Three lower bounds compared for a quadratic potential with a 1/r³ core in three dimensions

(a) A particle in three dimensions has H = −∇² + V with V = r²/20 + 2/r³ (ħ²/2m = 1). E₀ is its lowest energy with angular momentum ℓ = 1. Bound E₀ by a solvable potential, by a factorization and by Temple's inequality.
(b) As in (a), with V = r²/5 + 2/r³.

Bounds are rounded outwards (lower ones down, upper ones up), and energy variances are rounded up. Gaps, percentages and ratios of misses come from the rounded numbers as printed.

(a) Writing ψ = rYf(r), with Y a spherical harmonic, makes f a radial function in 5 dimensions, with ∇²f = f″ + 4f′/r and weight r⁴.

The Kratzer potential V₀ = 52/(9r²) − 20/(3r) has levels eₙ = −100/(3n + 10)². Since
  r³(V − V₀ − 25/12) = r⁵/20 − 25r³/12 + 20r²/3 − 52r/9 + 2 = (r − 10/3)²[(r − 2/3)²(r/20 + 2/5) + 17r/180 + 1/450] + 7r²/1350 + 7r/135 ≥ 0
min–max gives E₀ ≥ −1 + 25/12 = 13/12.

For real W(r), integrating ‖f′ + Wf‖² by parts gives H = A†A + U, with A = d/dr + W and U = V + div W − W², where div W = W′ + 4W/r (it is enough to treat f that vanish near r = 0). As A†A ≥ 0, E₀ ≥ inf U, and a number lies under U if the difference can be written with no negative term. With W = ar, U = (1/20 − a²)r² + 5a + 2/r³, and inf U is largest near a = 0.210. For W = r/5,
  div W = 1 and W² = r²/25
  U = r²/100 + 1 + 2/r³
  r³(U − 23/20) = r⁵/100 − 3r³/20 + 2 = (r − 3)²(r³/100 + 3r²/50 + 3r/25 + 9/50) + 19/50 ≥ 0
so E₀ ≥ 23/20 = 1.15.

Let E₁ be the next level in this sector. The isotonic potential V₀ = 49r²/1024 + 265/(256r²) has levels eₙ = (7/32)(4n + 45/8). Since
  r³(V − V₀ + 1/20) = 11r⁵/5120 + r³/20 − 265r/256 + 2 = r(r − 2)²(11r²/5120 + 11r/1280 + 97/1280) + (43/160)(r − 5/2)² + 7r/1280 + 41/128 ≥ 0
min–max gives E₁ ≥ 539/256 − 1/20 = 2631/1280 > 41/20. If E₁ ≥ ρ, then (H − E₀)(H − ρ) ≥ 0, so a state of mean energy η < ρ and variance σ² gives Temple's bounds η − σ²/(ρ − η) ≤ E₀ ≤ η.

For f = (1 + r/2)φ with φ = r² e^(−3r/2), (H − 1)f = (r³/40 + r²/20 − 13r/8 + 17/4 + 3/r − 9/r² + 2/r³)φ. Averaging over the normalized φ², ⟨rⁿ⁺¹⟩/⟨rⁿ⟩ = (n + 9)/3, so ⟨1/r⁶⟩ = 81/2240, ⟨1/r⁵⟩ = 81/2240, ⟨1/r⁴⟩ = 27/560, ⟨1/r³⟩ = 9/112, ⟨1/r²⟩ = 9/56, ⟨1/r⟩ = 3/8, ⟨r⟩ = 3, ⟨r²⟩ = 10, ⟨r³⟩ = 110/3, ⟨r⁴⟩ = 440/3, ⟨r⁵⟩ = 5720/9 and ⟨r⁶⟩ = 80080/27. Then
  ‖f‖² = ⟨r²/4 + r + 1⟩ = 5/2 + 3 + 1 = 13/2
  (f, (H − 1)f) = ⟨r⁴/80 + r³/20 − 61r²/80 + r/2 + 23/4 − 3/(2r) − 8/r² + 2/r³⟩ = 11/6 + 11/6 − 61/8 + 3/2 + 23/4 − 9/16 − 9/7 + 9/56 = 77/48
  ‖(H − 1)f‖² = ⟨r⁶/1600 + r⁵/400 − 63r⁴/800 + r³/20 + 1029r²/320 − 1117r/80 + 601/80 + 1099/(20r) − 74/r² − 37/r³ + 93/r⁴ − 36/r⁵ + 4/r⁶⟩ = 1001/540 + 143/90 − 231/20 + 11/6 + 1029/32 − 3351/80 + 601/80 + 3297/160 − 333/28 − 333/112 + 2511/560 − 729/560 + 81/560 = 8681/15120
so η = 1 + (77/48)/(13/2) = 389/312 and σ² = (8681/15120)/(13/2) − (77/312)² < 0.0275. Thus E₀ ≥ 389/312 − 0.0275/(41/20 − 389/312) > 1.212.

So 1.212 ≤ E₀ ≤ 1.247, a gap of 4.3% of the height above the bottom of the well (0.809). Numerically (uncertified) E₀ ≈ 1.2378. On the same scale the lower bounds 1.083, 1.150 and 1.212 miss it by 19%, 11% and 3.2%, and the upper by 1.1%. Here Temple's inequality comes 0.0878/0.0258 ≈ 3.4 times closer than the factorization.

(b) The Kratzer potential V₀ = 70/(9r²) − 11/r has levels eₙ = −1089/(4(3n + 11)²). Since
  r³(V − V₀ − 181/40) = r⁵/5 − 181r³/40 + 11r² − 70r/9 + 2 = (r − 12/5)²[(r − 1/2)²(r/5 + 29/25) + 41r/1000 + 123/2500] + 44r/5625 + 722/15625 ≥ 0
min–max gives E₀ ≥ −9/4 + 181/40 = 91/40.

With W = ar, U = (1/5 − a²)r² + 5a + 2/r³, and inf U is largest near a = 0.409. For W = 2r/5,
  div W = 2 and W² = 4r²/25
  U = r²/25 + 2 + 2/r³
  r³(U − 59/25) = r⁵/25 − 9r³/25 + 2 = (r − 7/3)²(r³/25 + 14r²/75 + 22r/75 + 238/675) + 98r/2025 + 488/6075 ≥ 0
so E₀ ≥ 59/25 = 2.36.

The isotonic potential V₀ = 49r²/256 + 81/(64r²) has levels eₙ = (7/16)(4n + 23/4). Since
  r³(V − V₀ + 1/20) = 11r⁵/1280 + r³/20 − 81r/64 + 2 = (r − 2)²(11r³/1280 + 11r²/320 + 49r/320 + 19/40) + 7r/320 + 1/10 ≥ 0
min–max gives E₁ ≥ 273/64 − 1/20 = 1349/320 > 21/5.

For f = (1 − r/6)φ with φ = r² e^(−3r/2), (H − 3)f = (−r³/30 + r²/5 + 7r/8 − 31/4 + 15/r − 31/(3r²) + 2/r³)φ. Averaging over the normalized φ², ⟨rⁿ⁺¹⟩/⟨rⁿ⟩ = (n + 9)/3, so ⟨1/r⁶⟩ = 81/2240, ⟨1/r⁵⟩ = 81/2240, ⟨1/r⁴⟩ = 27/560, ⟨1/r³⟩ = 9/112, ⟨1/r²⟩ = 9/56, ⟨1/r⟩ = 3/8, ⟨r⟩ = 3, ⟨r²⟩ = 10, ⟨r³⟩ = 110/3, ⟨r⁴⟩ = 440/3, ⟨r⁵⟩ = 5720/9 and ⟨r⁶⟩ = 80080/27. Then
  ‖f‖² = ⟨r²/36 − r/3 + 1⟩ = 5/18 − 1 + 1 = 5/18
  (f, (H − 3)f) = ⟨r⁴/180 − r³/15 + 13r²/240 + 13r/6 − 41/4 + 301/(18r) − 32/(3r²) + 2/r³⟩ = 22/27 − 22/9 + 13/24 + 13/2 − 41/4 + 301/48 − 12/7 + 9/56 = −365/3024
  ‖(H − 3)f‖² = ⟨r⁶/900 − r⁵/75 − 11r⁴/600 + 13r³/15 − 1067r²/320 − 4949r/720 + 19691/240 − 14987/(60r) + 1166/(3r²) − 341/r³ + 1501/(9r⁴) − 124/(3r⁵) + 4/r⁶⟩ = 4004/1215 − 1144/135 − 121/45 + 286/9 − 1067/32 − 4949/240 + 19691/240 − 14987/160 + 1749/28 − 3069/112 + 4503/560 − 837/560 + 81/560 = 10391/136080
so η = 3 + (−365/3024)/(5/18) = 431/168 and σ² = (10391/136080)/(5/18) − (73/168)² < 0.0861. Thus E₀ ≥ 431/168 − 0.0861/(21/5 − 431/168) > 2.512.

So 2.512 ≤ E₀ ≤ 2.566, a gap of 3.4% of the height above the bottom of the well (1.57). Numerically (uncertified) E₀ ≈ 2.5519. On the same scale the lower bounds 2.275, 2.360 and 2.512 miss it by 18%, 12% and 2.5%, and the upper by 0.90%. Here Temple's inequality comes 0.1919/0.0399 ≈ 4.8 times closer than the factorization.